Stretching zero-point energy of AlCl₂

Consider the 2 bonds of AlCl₂, leaving out all other motion: 1 and 2 are Al–Cl (2.116 Å, a = 1.51 Å⁻¹). With Δrᵢ a bond's extension and aᵢ its Morse parameter, let xᵢ = aᵢΔrᵢ ∈ ℝ, pᵢ = −i∂/∂xᵢ and yᵢ = 1 − exp(−xᵢ). Wilson's kinetic matrix and B3LYP/def2-TZVPP force constants, rounded and without couplings under 0.4%, give symmetric matrices g and f. In cm⁻¹, H = p·gp + y·fy, with

p·gp = 2.52(p₁² + p₂²) − 1.4p₁p₂,
y·fy = 25100(y₁² + y₂²) + 2100y₁y₂.

Bound its lowest eigenvalue E. All claims are about this model, not about experiment.

Bounds, including any figure marked "at least" or "at most", are rounded outwards (lower ones down, upper ones up); within lower bounds, ε and d·η/2 are rounded up, and the bonds' energies down, while the full N is shrunk slightly. The percentages below come from the printed numbers.

Uncoupled, each bond would be a Morse oscillator with energy √(gᵢᵢfᵢᵢ) − gᵢᵢ/4, in all 2·250.870 = 501.740. Since |2gᵢⱼpᵢpⱼ| ≤ ε(gᵢᵢpᵢ² + gⱼⱼpⱼ²) for ε = |gᵢⱼ|/√(gᵢᵢgⱼⱼ), and likewise for f, paying for the cross terms leaves the shares (0.722, 0.722) of the gᵢᵢ and (0.958, 0.958) of the fᵢᵢ. So E ≥ 2·208.7 = 417.4, and with one quantum in bond 1 the next level is at least 832.1.

Completing a square with any vector field F(x) gives p·gp ≥ div F − F·g⁻¹F. Take F = N(y − η) for a matrix N with diagonal d, so that div F = Σdᵢ(1 − yᵢ), and put η = f⁻¹d/2. What remains is a quadratic form, and

E ≥ tr N − d·η/2 whenever f − Nᵀg⁻¹N ⪰ 0.

For N = diag(218.1, 218.1) that matrix has the pivots 4650, 27.9, and E ≥ 436.2 − 0.91. The choice N = √(gf) makes the matrix vanish. Its trace is half the sum of the harmonic frequencies 436.3, 556.6, which before their rounding is at least 496.440. It has d = (248.22, 248.22) and η = (0.00475, 0.00475), whose unrounded values give d·η/2 ≤ 1.179. A rounded version that passes the test exactly is N = [248.21, −30.06; −30.06, 248.21], which gives 495.242.

From above, take the product of exp(−bᵢ(1 − mᵢ)xᵢ + bᵢyᵢ), with b = (99.8, 99.8) and means ⟨y⟩ = m = (0.00481, 0.00481). Its energy is 250.29 (kinetic) + 250.29 (variances) + 1.21 (m·fm). Ritz's method multiplies it by polynomials in y. Each distance below is to the best opposite bound, 495.27409 or 495.27463, relative to the anharmonic correction 1.179.

method | bound | distance | time
N diagonal | ≥ 435.29 | 5090% | 20 ms
N full (4 entries) | ≥ 495.261 | 1.2% | 1 ms
degree 0 (1 function) | ≤ 501.8 | 554% | 10 ms
degree 2 (6 functions) | ≤ 495.39 | 9.8% | 10 ms
degree 4 (15 functions) | ≤ 495.2771 | 0.26% | 20 ms
degree 6 (28 functions) | ≤ 495.27463 | 0.046% | 10 ms

Temple's inequality, with the variance 0.1790 at degree 6 and the next level's bound 832.1, gives E ≥ 495.27409. That beats the full N. So 495.27409 ≤ E ≤ 495.27463 for AlCl₂, and the uncoupled value is too high by at least 6.4.

Relative to the diagonal, bonds 1 and 2 are coupled by −0.278 in g and 0.042 in f, and their y's have correlation −0.162 in the Ritz state. Ignoring it costs at most 60 from below (N diagonal) and at most 6.6 from above (a product).

Gaps and ratios use the printed bounds unless stated. Intermediate decimals and uncertified values are each rounded from full precision. The final lower bound is from Temple's inequality. The rounded N that is printed proves less.